Four strictly correlated electrons in a dot of 11 squares

In the continuous plane, the density ρ is constant on unit squares, listed with their lowest corners: A (1,0) 0.35, B (1,1) 0.9, C (2,1) 0.35, D (3,1) 0.15, E (0,2) 0.8, F (1,2) 0.55, G (2,2) 0.3, H (3,2) 0.15, J (4,2) 0.1, K (2,3) 0.2, L (3,3) 0.15. Pairs at distance d repel with w = 1/d. V is the least mean repulsion of any plan, a joint distribution of the 4 positions with density ρ.

Bounds on V are rounded outwards (lower ones down, upper ones up). Gaps come from the printed numbers.

With ∫rρ = (7.25, 8.25) and ∫r²ρ ≈ 37.167, the mean d² of a pair is at most (2/3)(37.167 − 120.625/4) ≈ 4.674, which would need a fixed centre of mass. As w is falling and convex in d², V ≥ 2.775.

A plan on cell centres becomes a continuous one, with the same distances, when all particles slide together across their cells. This one gives V ≤ 3.721:
probability | cells | d² | repulsion, rounded
0.2 | ABEG | 1, 5, 5, 2, 2, 4 | 1.00000 + 0.44721 + 0.44721 + 0.70711 + 0.70711 + 0.50000 = 3.80864
0.05 | ABFL | 1, 4, 13, 1, 8, 5 | 1.00000 + 0.50000 + 0.27735 + 1.00000 + 0.35355 + 0.44721 = 3.57811
0.1 | ACEF | 2, 5, 4, 5, 2, 1 | 0.70711 + 0.44721 + 0.50000 + 0.44721 + 0.70711 + 1.00000 = 3.80864
0.15 | BCEK | 1, 2, 5, 5, 4, 5 | 1.00000 + 0.70711 + 0.44721 + 0.44721 + 0.50000 + 0.44721 = 3.54874
0.1 | BCFL | 1, 1, 8, 2, 5, 5 | 1.00000 + 1.00000 + 0.35355 + 0.70711 + 0.44721 + 0.44721 = 3.95508
0.1 | BDEF | 4, 2, 1, 10, 5, 1 | 0.50000 + 0.70711 + 1.00000 + 0.31623 + 0.44721 + 1.00000 = 3.97055
0.05 | BDFK | 4, 1, 5, 5, 5, 2 | 0.50000 + 1.00000 + 0.44721 + 0.44721 + 0.44721 + 0.70711 = 3.54874
0.15 | BEFH | 2, 1, 5, 1, 9, 4 | 0.70711 + 1.00000 + 0.44721 + 1.00000 + 0.33333 + 0.50000 = 3.98765
0.1 | BEGJ | 2, 2, 10, 4, 16, 4 | 0.70711 + 0.70711 + 0.31623 + 0.50000 + 0.25000 + 0.50000 = 2.98045

For a lower bound, take any plan and round each coordinate up or down at random, independently and without bias, to a mesh of spacing h. That adds a variance of h²/6 on average, so if w″ ≤ κ the repulsion rises by at most κh²/6 for each pair and axis, or 2κh² in all. Lowering 1/d to (3c² − d²)/(2c³) for d < c makes κ = 2/c³. Whatever the plan, each cell's weight goes equally to its corners, giving node occupations m. So for any potential u on the nodes, the rounded plan costs at least the mesh bound, Σmu + min(repulsion − Σu), minimized over all their configurations. For h = 1 and c = 2.1, with an optimal u rounded:
y = 0, x = 1, 2: m = 0.0875, 0.0875; u = 0.362, 0.414
y = 1, x = 1, 2, 3, 4: m = 0.3125, 0.4, 0.125, 0.0375; u = 0.766, 0.834, 0.578, 0.242
y = 2, x = 0, 1, 2, 3, 4, 5: m = 0.2, 0.5625, 0.525, 0.2375, 0.1, 0.025; u = 0.586, 0.953, 1.035, 0.762, 0.336, 0.038
y = 3, x = 0, 1, 2, 3, 4, 5: m = 0.2, 0.3375, 0.2625, 0.2, 0.1, 0.025; u = 0.478, 0.805, 0.873, 0.617, 0.242, 0
y = 4, x = 2, 3, 4: m = 0.05, 0.0875, 0.0375; u = 0.453, 0.282, 0.102
Rounded down, Σmu is 2.9295 and the minimum is −0.1177, with particles at (2, 0), (1, 2), (1, 2) and (3, 3).

Finer meshes, with upper bounds from sliding plans across cells of side h (the best of which stands for V in gap/V), give
h | nodes | c | mesh bound | 2κh², rounded up | V ≥ | V ≤ | gap/V | time
1 | 21 | 2.1 | 2.811 | 0.432 | 2.379 | 3.721 | 40% | 0.04 s
1/2 | 63 | 1.6 | 3.151 | 0.245 | 2.906 | 3.420 | 15% | 0.7 s
1/3 | 127 | 1.5 | 3.217 | 0.132 | 3.085 | 3.366 | 8.3% | 8 s

Averages over the finest plan (uncertified):
one electron in | the others' centre | nearest neighbour
A, around (1.5, 0.5) | (1.7, 2.4) | 1.5
B, around (1.5, 1.5) | (1.9, 2.3) | 1.2
C, around (2.5, 1.5) | (1.6, 2.4) | 1.3
D, around (3.5, 1.5) | (1.4, 2.2) | 1.8
E, around (0.5, 2.5) | (2.2, 1.9) | 1.4
F, around (1.5, 2.5) | (1.9, 2.0) | 1.3
G, around (2.5, 2.5) | (1.5, 1.8) | 1.4
H, around (3.5, 2.5) | (1.2, 1.9) | 1.9
J, around (4.5, 2.5) | (1.5, 2.0) | 2.5
K, around (2.5, 3.5) | (1.6, 1.6) | 1.9
L, around (3.5, 3.5) | (1.5, 1.8) | 2.2